Choosing operators to bound an observable: the out-of-plane π electrons of the cyanomethyl radical with its C1–H5 bond stretched to 1.95 Å

The cyanomethyl radical (C₂H₂N, SMILES [CH2]C#N, with its heavy atoms numbered from the left), with its C1–H5 bond stretched from 1.07 to 1.95 Å. Bond lengths in Å: C2–N 1.16. We keep 3 electrons in 3 localized ROHF/6-31G orbitals of the doublet, and freeze the other 18. Filled in the mean field: 1 = π(C2–N). Half filled: 2 = p(C1) − p(N). Empty: 3 = π*(C2–N).

Let a_p and b_p remove an up and a down electron from orbital p, and E_pq = a_p†a_q + b_p†b_q. Then H = Σ h_pq E_pq + ½ Σ (pq|rs) (E_pq E_rs − δ_qr E_ps) is defined by these rounded integrals, with h_pq = h_qp and (pq|rs) = (qp|rs) = (rs|pq). Any others are set to zero. That can drop small repulsion integrals, apart from their mean field, which we add to h. With that and the rounding, this H is only a model of the active space. Energies are in millihartree.
h11 = −1293, h22 = −977, h33 = −828, h12 = −8, h13 = −39, h23 = −83
(11|11) = 492, (11|22) = 308, (11|33) = 496, (22|22) = 490, (22|33) = 342, (33|33) = 523
(12|12) = 56, (13|13) = 133, (23|23) = 68
(11|12) = −54, (11|13) = 2, (11|23) = 67, (22|12) = 63, (22|13) = 10, (22|23) = −77, (33|12) = −40, (33|13) = 15, (33|23) = 56
(12|13) = 50, (12|23) = −55, (13|23) = −34

E₀ is the lowest energy of this finite-basis H for 3 electrons with total spin 1/2. ⟨H⟩ is linear in the moments γ_pq = ⟨E_pq⟩ and Γ(pq|rs) = ⟨E_pq E_rs⟩ − δ_qr γ_ps, the spin-free one- and two-electron reduced density matrices (RDMs). As H is real, we can take the state to be real, with γ_pq = γ_qp and Γ(pq|rs) = Γ(rs|pq) = Γ(qp|sr). Minimizing ⟨H⟩ over all values of the moments that meet a chosen set of necessary conditions is a semidefinite program, and gives a lower bound (the variational 2-RDM method, or bootstrap).

Our operators are the excitations E_pq, the triplet excitations M_pq = √6 b_p†a_q, the singlet pairs S_pq = b_q a_p + b_p a_q, the triplet pairs T_pq = √6 a_q a_p, the hole pairs S† and T†, and c_p = √2 a_p and c†. The square roots only clear fractions. Averaging a state over all directions of its spin leaves γ and Γ unchanged, so we always do so, for trial states too. Then γ and Γ determine the averages of our operators' products. Normal ordering gives
⟨M_pq†M_rs⟩ = 3δ_pr γ_qs − Γ(qp|rs) − 2Γ(qs|rp)
⟨S_pq†S_rs⟩ = Γ(pr|qs) + Γ(ps|qr)
For holes, add 2δ_pq w_rs + 2δ_rs w_pq − δ_ps w_rq − δ_rq w_ps to each Γ(pq|rs), where w = δ − γ.

The N-representability conditions that we impose are:
- Sum rules, two for the number of electrons and one for the total spin: Σ γ_pp = 3, Σ_r Γ(pq|rr) = 2γ_pq and Σ Γ(pq|qp) = 0.
- Box bounds: 0 ≤ γ_pp ≤ 2, 0 ≤ Γ(pp|qq) ≤ 4, and any other γ is within ±1 and Γ within ±2.
- ⟨A†A⟩ ≥ 0 for each single operator A above.
- The square O†O has ⟨O†O⟩ ≥ 0 for every real combination O of the operators in a chosen basis, so that their moment matrix ⟨A†B⟩ is positive semidefinite. It has a block for each type of operator, and the constant 1 counts as type E. Complete blocks give the P (S, T), Q (S†, T†) and G (E, M) conditions.

This H is small enough to diagonalize, so we do that first. To make a trial state, we take the main kets of the exact lowest state, and optimize and round their amplitudes. This trial state, which we don't normalize, gives an upper bound. In its kets, pq creates the singlet pair a_p†b_q† + a_q†b_p†, pp creates a_p†b_p†, and a lone p creates a_p†.
ψ = 100|11 2⟩ − 14|23 1⟩ − 14|33 2⟩ − 7|13 2⟩ − 7|22 1⟩ + 7|22 3⟩ + 3|11 3⟩ − 3|33 1⟩
Its energy is U ≈ −2545.447, and its correlation energy, counted from its first ket, is 34. The orbitals hold 1.92, 1.01 and 0.07 electrons. By the gap we mean U minus the lower bound, and by a gain or loss a rise or fall of the lower bound. We also solve with complete blocks beforehand, and use that bound and E₀ to judge our progress and decide when to stop.

We want to bound X = 0.5Γ(33|33) in the lowest state with this number and spin. It is the probability that orbital 3 holds two electrons, and is 0.0193 in ψ. That lowest state has ⟨H⟩ ≤ U, so we add that to the conditions, and find the least and the greatest X that they allow. We start from 21 operators, add 4 by a greedy search for the energy's bound, and drop 10 that add little to it. That gives this basis:
Block E: all but E22
Block S: S11, S13, S33
Block S†: S11†, S13†, S33†

We first find the interval that complete blocks allow, so that we can stop if ours gets nearly as narrow. At each step we look for single operators or groups of up to three that would rule out the solution at either end, and shortlist them by cheap estimates that use ψ. We try each candidate by solving for both ends again, and keep the one that narrows the interval most per operator. Those that we show or work through are picked afterwards: the winner, the best for each end and for the energy, and a sample that favours the better ones. We give each with the lowest eigenvalue that its block would have at each end's solution, and with what it would gain for the energy's own lower bound. The ends are rounded outwards, and their rises and falls follow from the rounded ends. Choices are made before rounding, and ties or very near ties are broken arbitrarily. Gains, losses and computed bounds follow from the rounded gaps, so a very small gain or loss shows as zero. Moments, matrix entries, weights and other diagnostics are each rounded from unrounded values, so they can disagree in the last digits, or show as zero when small. Numbers are computed in floating point unless they are called proved. Proved bounds are also rounded outwards, and the proof rounds U up. By the minimizer we mean the optimal moments, taken near their analytic centre if they aren't unique.

Step 1. Now 0.0008 ≤ X ≤ 0.0908, and the gap is 13.58. We try 13 candidates, and show 5.
The solution with the greatest X has Γ(23|23) = −0.24 (0.00 in ψ; coefficient 68 in ⟨H⟩, counting every term with this moment), Γ(22|22) = 0.03 and Γ(33|33) = 0.18. For O = S22 + 0.7 S33,
⟨O†O⟩ = 2Γ(22|22) + 0.98Γ(33|33) + 2.8Γ(23|23) = 0.06 + 0.18 − 0.67 = −0.43, against 0.086 in ψ.
add | eigenvalue at the least X | at the greatest | rise of the least X | fall of the greatest | gain for the energy
M12, M23, M32 | −0.23 | −0.086 | 0.0022 | 0.0009 | 1.24
M23, M32 | −0.13 | 0.081 | 0.0005 | 0.0000 | 0.07
S22 | −0.42 | −0.52 | 0.0042 | 0.0220 | 6.56
S23 | −0.0058 | −0.00044 | 0.0001 | 0.0000 | 0.12
S23† | −0.025 | −0.053 | 0.0001 | 0.0021 | 0.42
We keep S22, which takes a singlet pair from p(C1) − p(N).

Step 2. Now 0.0050 ≤ X ≤ 0.0688, and the gap is 7.02. We try 11 candidates, and show 5.
The solution with the greatest X has Γ(13|13) = −0.46 (−0.26 in ψ; coefficient 133 in ⟨H⟩) and Γ(11|11) = 1.80 (1.89 in ψ). For A = S11†, B = S33† and C = S23†,
⟨A†A⟩ = 4 − 4γ11 + 2Γ(11|11) = 0.232
⟨A†B⟩ = 2Γ(13|13) = −0.917, ⟨B†B⟩ = 4 − 4γ33 + 2Γ(33|33) = 3.72
⟨A†C⟩ = 2Γ(12|13) = −0.18, ⟨B†C⟩ = −2γ23 + 2Γ(23|33) = −0.22, ⟨C†C⟩ = 2 − γ22 − γ33 + Γ(22|33) + Γ(23|32) = 0.91
So O = A + 0.3B + 0.2C has ⟨O†O⟩ = −0.045, against 0.10 in ψ.
add | at the least | at the greatest | rise | fall | energy
M12, M22, M23 | −0.013 | 0.13 | 0.0002 | 0.0000 | 0.00
S12 | −0.037 | −0.068 | 0.0017 | 0.0050 | 1.28
S23 | −0.0042 | −0.016 | 0.0000 | 0.0002 | 0.00
S22†, S23† | −0.23 | −0.20 | 0.0046 | 0.0096 | 2.90
S23† | −0.041 | −0.054 | 0.0012 | 0.0028 | 1.01
We keep S22† and S23†.

Step 3. Now 0.0096 ≤ X ≤ 0.0592, and the gap is 4.12. We try 7 candidates, and show 5.
The solution with the greatest X has Γ(33|33) = 0.118 (0.04 in ψ), γ33 = 0.118, Γ(22|33) = 0.12, Γ(23|32) = −0.06 and Γ(23|33) = 0.033. For O = M33 + 0.4 M23,
⟨O†O⟩ = [3γ33 − 3Γ(33|33)] + 0.16[3γ33 − 2Γ(22|33) − Γ(23|32)] − 2.4Γ(23|33) = 0.000 + 0.028 − 0.079 = −0.051, against 0.075 in ψ.
add | at the least | at the greatest | rise | fall | energy
M23, M33 | 0.016 | −0.045 | 0.0000 | 0.0011 | 0.00
S12 | −0.020 | −0.024 | 0.0013 | 0.0008 | 0.37
S23 | −0.0074 | −0.035 | 0.0002 | 0.0011 | 0.06
S12† | −0.019 | −0.018 | 0.0008 | 0.0007 | 0.21
T13, T23 | 0.010 | −0.019 | 0.0000 | 0.0011 | 0.07
We keep S12, which takes a singlet pair from π(C2–N) and p(C1) − p(N).

Step 4. Now 0.0109 ≤ X ≤ 0.0584, and the gap is 3.75. We try 6 candidates.
The solution with the greatest X has Γ(13|13) = −0.455 (−0.26 in ψ; coefficient 133 in ⟨H⟩), Γ(11|11) = 1.88, Γ(12|13) = −0.061, Γ(22|33) = 0.116, Γ(23|32) = −0.058, Γ(23|33) = 0.0328 and Γ(33|33) = 0.1166. For O = S33 − 0.6 S23 + 0.2 S11,
⟨O†O⟩ = 2Γ(33|33) + 0.36[Γ(22|33) + Γ(23|32)] + 0.08Γ(11|11) − 2.4Γ(23|33) + 0.8Γ(13|13) − 0.48Γ(12|13) = 0.2332 + 0.0209 + 0.1504 − 0.0787 − 0.3640 + 0.0293 = −0.0089, against 0.034 in ψ.
add | at the least | at the greatest | rise | fall | energy
M23, M33 | 0.011 | −0.044 | 0.0000 | 0.0024 | 0.08
S23 | −0.010 | −0.018 | 0.0007 | 0.0008 | 0.14
S12† | −0.014 | −0.013 | 0.0007 | 0.0008 | 0.19
T13, T23 | 0.014 | −0.015 | 0.0000 | 0.0018 | 0.04
T12†, T13† | 0.0080 | −0.015 | 0.0000 | 0.0007 | 0.07
T12†, T13†, T23† | 0.0079 | −0.018 | 0.0000 | 0.0011 | 0.09
We keep S23, which takes a singlet pair from p(C1) − p(N) and π*(C2–N).

Step 5. Now 0.0116 ≤ X ≤ 0.0576, and the gap is 3.61. We try 5 candidates.
The solution with the greatest X has Γ(33|33) = 0.115 (0.04 in ψ), γ33 = 0.115, Γ(22|33) = 0.11, Γ(23|32) = −0.06 and Γ(23|33) = 0.023. For O = M33 + 0.3 M23,
⟨O†O⟩ = [3γ33 − 3Γ(33|33)] + 0.09[3γ33 − 2Γ(22|33) − Γ(23|32)] − 1.8Γ(23|33) = 0.000 + 0.017 − 0.041 = −0.024, against 0.079 in ψ.
add | at the least | at the greatest | rise | fall | energy
M13, M22, M31 | 0.010 | −0.024 | 0.0000 | 0.0023 | 0.13
M23, M33 | 0.025 | −0.024 | 0.0000 | 0.0018 | 0.04
S12† | −0.0016 | −0.00038 | 0.0001 | 0.0001 | 0.08
T13, T23 | 0.011 | −0.015 | 0.0000 | 0.0024 | 0.08
T12†, T13†, T23† | 0.014 | −0.015 | 0.0000 | 0.0011 | 0.05
We keep T13 and T23.

Step 6. Now 0.0116 ≤ X ≤ 0.0552, and the gap is 3.53. We try 4 candidates.
The solution with the greatest X has Γ(13|13) = −0.45 (−0.26 in ψ; coefficient 133 in ⟨H⟩). For A = M13, B = M31 and C = M22,
⟨A†A⟩ = 3γ33 − 2Γ(11|33) − Γ(13|31) = 0.337
⟨A†B⟩ = −3Γ(13|13) = 1.353, ⟨B†B⟩ = 3γ11 − 2Γ(11|33) − Γ(13|31) = 5.63
⟨A†C⟩ = −2Γ(12|23) − Γ(13|22) = −0.46, ⟨B†C⟩ = −2Γ(12|23) − Γ(13|22) = −0.46, ⟨C†C⟩ = 3γ22 − 3Γ(22|22) = 2.97
So O = A − 0.2B + 0.12C has ⟨O†O⟩ = −0.025, against 0.051 in ψ.
add | at the least | at the greatest | rise | fall | energy
M13, M22, M31 | 0.010 | −0.028 | 0.0000 | 0.0036 | 0.10
S12† | −0.0016 | −0.00021 | 0.0001 | 0.0000 | 0.06
T12 | 0.011 | −0.0032 | 0.0000 | 0.0005 | 0.00
T12†, T13†, T23† | 0.014 | −0.0029 | 0.0000 | 0.0001 | 0.00
We keep M13, M22 and M31.

Step 7. Now 0.0116 ≤ X ≤ 0.0516, and the gap is 3.43. We try 10 candidates, and show 9.
The solution with the greatest X has Γ(33|33) = 0.10 (0.04 in ψ). For A = M33 and B = M23,
⟨A†A⟩ = 3γ33 − 3Γ(33|33) = 0.020
⟨A†B⟩ = −3Γ(23|33) = −0.081, ⟨B†B⟩ = 3γ33 − 2Γ(22|33) − Γ(23|32) = 0.16
So O = A + 0.5B has ⟨O†O⟩ = −0.021, against 0.073 in ψ.
add | at the least | at the greatest | rise | fall | energy
M11 | 0.0049 | −0.0041 | 0.0000 | 0.0007 | 0.19
M12 | 0.010 | −0.000014 | 0.0000 | 0.0000 | 0.02
M21 | −0.0039 | −0.014 | 0.0004 | 0.0030 | 1.10
M21, M32 | −0.0049 | −0.023 | 0.0010 | 0.0093 | 1.95
M23, M33 | 0.0021 | −0.017 | 0.0000 | 0.0021 | 0.33
M32 | 0.0091 | −0.0094 | 0.0000 | 0.0013 | 0.08
M33 | 0.010 | −0.00025 | 0.0000 | 0.0001 | 0.00
S12† | −0.0016 | −0.0058 | 0.0001 | 0.0006 | 0.07
T12†, T13†, T23† | 0.014 | −0.0032 | 0.0000 | 0.0002 | 0.00
We keep M21 and M32.

Step 8. Now 0.0126 ≤ X ≤ 0.0423, and the gap is 1.483. We try 9 candidates, and show 5.
The solution with the greatest X has Γ(12|22) = 0.069 (0.080 in ψ; coefficient 126 in ⟨H⟩) and Γ(22|22) = 0.013 (0.018 in ψ). For A = S22† and B = S12†,
⟨A†A⟩ = 4 − 4γ22 + 2Γ(22|22) = 0.0050
⟨A†B⟩ = −2γ12 + 2Γ(12|22) = −0.0186, ⟨B†B⟩ = 2 − γ11 − γ22 + Γ(11|22) + Γ(12|21) = 0.054
So O = A + 0.3B has ⟨O†O⟩ = −0.0013, against 0.00039 in ψ.
add | at the least | at the greatest | rise | fall | energy
M11 | −0.000013 | −0.00015 | 0.0000 | 0.0000 | 0.022
M12 | −0.000072 | −0.0011 | 0.0000 | 0.0004 | 0.008
M12, M33 | −0.00034 | −0.0027 | 0.0001 | 0.0007 | 0.023
M23 | −0.00018 | −0.00072 | 0.0000 | 0.0003 | 0.025
S12† | −0.0051 | −0.0043 | 0.0004 | 0.0005 | 0.108
We keep S12†, which puts a singlet pair into π(C2–N) and p(C1) − p(N).

We have added 13 operators. We stop here, because little is left to gain in this way. A greedy search for the energy's bound, in which we allow larger groups, would have added M12, M13, M21, M22, M31, M32, S12, S22, S23, S12†, S22† and S23† instead. It takes one more step, which we undo because it gains less per operator than this search's threshold for a last step, about 1.4% of the gap. For X the threshold was 0.4% of the interval's width, so the comparison isn't on equal terms.
basis | least X | greatest X | energy's gap
chosen for X | 0.0130 | 0.0418 | 1.375
chosen for the energy | 0.0133 | 0.0412 | 1.271
complete | 0.0135 | 0.0403 | 1.261

For a proof, we bound H + fX from below with our basis, where 1/|f| is about the multiplier of the energy condition at each end. The certificates, rounded to rational numbers and verified in exact arithmetic, prove that in every state with this number and spin:
⟨H⟩ + 290X ≥ −2541.677, so ⟨H⟩ ≤ −2545.447 gives X ≥ 0.0130.
⟨H⟩ − 150X ≥ −2551.716, so ⟨H⟩ ≤ −2545.447 gives X ≤ 0.0418.
So we have proved 0.0130 ≤ X ≤ 0.0418 in the lowest state of this H with this number and spin. The exact state from our earlier diagonalization has X ≈ 0.0201.